Temple and Lehmann bounds for a cored logarithmic potential in the s wave

In the continuum in three dimensions, H = −∇² + V(r) (ħ = 1, mass ½), with V(r) = 2 ln(1 + r²). Bound the lowest level E with ℓ = 0, using N-term polynomials in r times r e^(−r) or in r² times r e^(−0.4r²) as reduced radial functions. Errors are relative to the kinetic energy.

Bounds are rounded outwards (lower ones down, upper ones up), and Temple's parameter ρ is rounded down. Errors and the gap come from the printed numbers.

Temple's bound, E ≥ ⟨H⟩ − σ²/(ρ − ⟨H⟩) with σ² = ⟨H²⟩ − ⟨H⟩², follows from (H − E)(H − ρ) ≥ 0. It needs a ρ above ⟨H⟩ and no higher than the rest of this sector's spectrum. Interval arithmetic shows V ≥ 6.4685 − 0.006144/sinh²(0.4r) − 6.1104 sech²(0.4r). That Pöschl–Teller potential, a constant plus α²s(s − 1)/sinh²(αr) − α²b(b + 1) sech²(αr) with α = 0.4, s = 0.96 and b = 5.7, adds −α²(b − s − 2n)² to that constant for n nodes. It therefore has its second level at 6.4685 − (0.4·2.74)² ≈ 5.267, so take ρ = 5.2. For reference, node counting gives 3.05286254 < E < 3.05286256, with a kinetic energy near 1.13. The tables give the N-term Ritz upper bound, that state's variance and Temple bound, and Lehmann's lower bound. Brackets give errors from the middle of the node count's interval.

For u = r e^(−r), Hu/u = 2/r − 1 + 2 ln(1 + r²). ⟨1/r⟩ = 1 and ⟨ln(1 + r²)⟩ ≈ 1.114825, so ⟨H⟩ ≈ 3.22965. The square is 4/r² − 4/r + 1 + 4 ln²(1 + r²) + 8 ln(1 + r²)/r − 4 ln(1 + r²), so ⟨H²⟩ ≈ 8.000 − 4.000 + 1.000 + 6.904 + 5.544 − 4.459 ≈ 12.989 and σ² ≈ 2.558. Temple subtracts 2.558/1.970 ≈ 1.298.
With u normalized and ru added, the matrices of 1, H and H² are S ≈ [[1, 1.5], [1.5, 3]], H ≈ [[3.22965, 5.03664], [5.03664, 12.2297]] and G ≈ [[12.989, 15.9474], [15.9474, 56.3473]]. From the unrounded entries, Ritz's equation is λ² − 9.07823λ + 18.8396 ≈ 0. Lehmann's bound, the best Temple bound in the span, is the root below ρ of det(G − ρH − λ(H − ρS)), here λ² − 29.6446λ + 77.7068 ≈ 0.
N | Ritz | its σ² | its Temple bound | Lehmann
1 | 3.23 (16%) | 2.56 | 1.93 (99%) | 1.93 (99%)
2 | 3.211 (14%) | 3.623 | 1.38 (148%) | 2.90 (14%)
3 | 3.119 (5.9%) | 0.863 | 2.70 (31%) | 3.031 (1.9%)
4 | 3.06272 (0.87%) | 0.0701 | 3.029 (2.1%) | 3.041 (1.0%)
6 | 3.0550 (0.19%) | 0.167 | 2.977 (6.7%) | 3.0446 (0.73%)
8 | 3.05319 (0.029%) | 0.0130 | 3.0471 (0.51%) | 3.0517 (0.10%)
At N = 8 (1.5 s), the Ritz state's innermost 1% of probability carries 75% of σ², and its outermost 1% carries 10%.

For u = r e^(−0.4r²), Hu/u = 2.4 − 0.64r² + 2 ln(1 + r²). ⟨r²⟩ = 15/8 = 1.875 and ⟨ln(1 + r²)⟩ ≈ 0.935522, so ⟨H⟩ ≈ 3.071044. The square is 5.76 − 3.072r² + 0.4096r⁴ + 4 ln²(1 + r²) + 9.6 ln(1 + r²) − 2.56r² ln(1 + r²), so ⟨H²⟩ ≈ 5.76000 − 5.76000 + 2.40000 + 4.42761 + 8.98101 − 6.29004 ≈ 9.51858 and σ² ≈ 0.08727. Temple subtracts 0.08727/2.129 ≈ 0.04099.
Adding r²u gives S ≈ [[1, 1.875], [1.875, 5.85938]], H ≈ [[3.07104, 5.66409], [5.66409, 23.7944]] and G ≈ [[9.51858, 17.2158], [17.2158, 108.573]]. From the unrounded entries, Ritz's equation is λ² − 8.76734λ + 17.4898 ≈ 0. Lehmann's is λ² − 9.92915λ + 20.9129 ≈ 0.
N | Ritz | its σ² | its Temple bound | Lehmann
1 | 3.072 (1.7%) | 0.0873 | 3.030 (2.0%) | 3.030 (2.0%)
2 | 3.070 (1.5%) | 0.0897 | 3.027 (2.3%) | 3.032 (1.8%)
3 | 3.05351 (0.057%) | 0.00746 | 3.0500 (0.25%) | 3.0501 (0.24%)
4 | 3.05347 (0.054%) | 0.00664 | 3.0503 (0.23%) | 3.0508 (0.18%)
6 | 3.052909 (0.0041%) | 0.000823 | 3.05252 (0.030%) | 3.05256 (0.027%)
8 | 3.0528686 (0.00054%) | 0.000151 | 3.052798 (0.0057%) | 3.052803 (0.0053%)
At N = 8 (1.4 s), the Ritz state's innermost 1% of probability carries 14% of σ², and its outermost 1% carries 17%. The node count's ρ = 5.35 would take Lehmann's bound to 3.052808 (0.0048%).

With ρ = 5.2, the tables give at best 3.052803 ≤ E ≤ 3.0528686, a gap of 0.0058%.